A moment bootstrap for the ionic t–V model on the square lattice at n = 1/2

Spinless fermions move on an infinite two-dimensional lattice with sites A and B in each cell. Each cell's bonds, with the far end's cell offset in brackets, are A–B, B–A(1,0), B–A(0,1), B–A(1,1). Each site has four bonds.

  H = Σ_bonds [−t T_ij + V q_i q_j] + Σ_sites ε q_i,

with T_ij = c†_i c_j + h.c. and q_i = n_i − ½. Here t = 1 and V = 3; ε = 1 on A; ε = −1 on B. There are n = 1/2 fermions per site, or 1 per cell, and e is the ground-state energy per site. Which families of operators raise the lower bound on e most?

Bounds on e are rounded outwards (lower ones down, upper ones up), and a tiny safety margin can shift even round values. Gaps and percentages come from the rounded bounds.

For any operators O_a, the matrix ⟨O_a† O_b⟩ is positive semidefinite. The expectation values (moments) of a ground state averaged over the symmetries of H, particle–hole included, obey this. So the least energy of all symmetric moments that do, and that have the given density, is a lower bound, which a sum of squares certifies. Sites are named by position, so B10 is site B of cell (1,0). The equations of motion
  [c(A11), H] = −[c(B00) + c(B01) + c(B10) + c(B11)] + c(A11) + 3 [q(B00) + q(B01) + q(B10) + q(B11)] c(A11),
  [c(B00), H] = −[c(A00) + c(B00) + c(A01) + c(A10) + c(A11)] + 3 [q(A00) + q(A01) + q(A10) + q(A11)] c(B00)
suggest which O to try.

Positive density matrices on single bonds, kept throughout, give e ≥ −3.56156. At that optimum the amplitudes g = ⟨c†_i c_j⟩ around site A have Σg² = 4 × 0.485² ≈ 0.941, above Pauli's limit ⟨n⟩(1 − ⟨n⟩) = 0.379 × 0.621 ≈ 0.235. Operators are taken from windows: those of radius 0 to 4, counted in bonds, around the sites A00 B00 A01 hold 3, 10, 21, 36 and 55 sites. Taking as O every c_i and c†_i in the largest window gives −2.51449. With windows of radius 0, 1, 2, 3 and 4 this bound is −3.00001, −2.54363, −2.52259, −2.51674 and −2.51449.

Upper bounds come from trial states. Uncorrelated sites, filled at random so as to minimize just the on-site terms, have energy −2. A Hartree–Fock state with about equal densities on equivalent sites gives e ≤ −2.17239. Separate strips holding 9/10 of the bonds, in matrix-product states of bond dimension 50, give e ≤ −2.15192. A gap is the distance from a lower bound to −2.17239, relative to the energy −2 + 2.17239 = 0.17239 gained over the uncorrelated sites.

Each round now tries every remaining family and keeps the best. One-site operators fill the window of radius 4, and the others that of radius 3, which has 56 bonds. Here a pair i, j is a bond; l is two bonds from i. Adjoints are included. The 6-site ρ is the density matrix of the sites B00 A01 B01 A10 B10 A11. A ground state also has ⟨[H, O]⟩ = 0, which is tried for number-conserving O of low degree whose equation needs no new moments. Each entry is the rise of the rounded lower bound, in percent of the distance 0.34210 from −2.51449 to the upper bound, and 0 stands for anything under 0.05.
family | new moments at first | round 1 | round 2
{n_i, c†_i c_j} | 171 | 97.2 | 0
c_i c_j | 49 | 13.2 | 0
q_i c_j | 237 | 99.2 | kept
q_i q_j | 49 | 0 | 0
c†_i c_l | 253 | 0 | 0
c_i c_l | 128 | 0 | 0
6-site ρ | 135 | 81.2 | 0.4
⟨[H, O]⟩ = 0 | 0 | no equations | 0
Most of what {n_i, c†_i c_j} offered in round 1 is also supplied by q_i c_j. Most of what 6-site ρ offered in round 1 is also supplied by q_i c_j.

In the ladder each row adds to those above it. The last columns are some uncertified means at one optimum. Sums and limits use their unrounded values.
added | moments | largest matrix | seconds for this solve alone | lower bound | gap | q_i on A | q_i on B | T_ij | q_i q_j | Σg² | Pauli's limit
bonds only | 3 | 2 | <0.1 | −3.56156 | 806% | −0.121 | 0.121 | 0.970 | −0.250 | 0.941 | 0.235
c_i | 36 | 55 | <0.1 | −2.51449 | 198% | −0.299 | 0.299 | 0.358 | −0.250 | 0.128 | 0.160
q_i c_j | 273 | 167 | 2 | −2.17509 | 1.6% | −0.467 | 0.467 | 0.169 | −0.228 | 0.028 | 0.031
6-site ρ | 385 | 167 | 3 | −2.17380 | 0.82% | −0.470 | 0.470 | 0.167 | −0.229 | 0.028 | 0.030

From the bound −2.17380 after round 2, leaving out q_i c_j costs 0.06277; c_i costs 0.05139; 6-site ρ costs 0.00129.

Result: −2.17380 ≤ e ≤ −2.17239, a gap of 0.82%.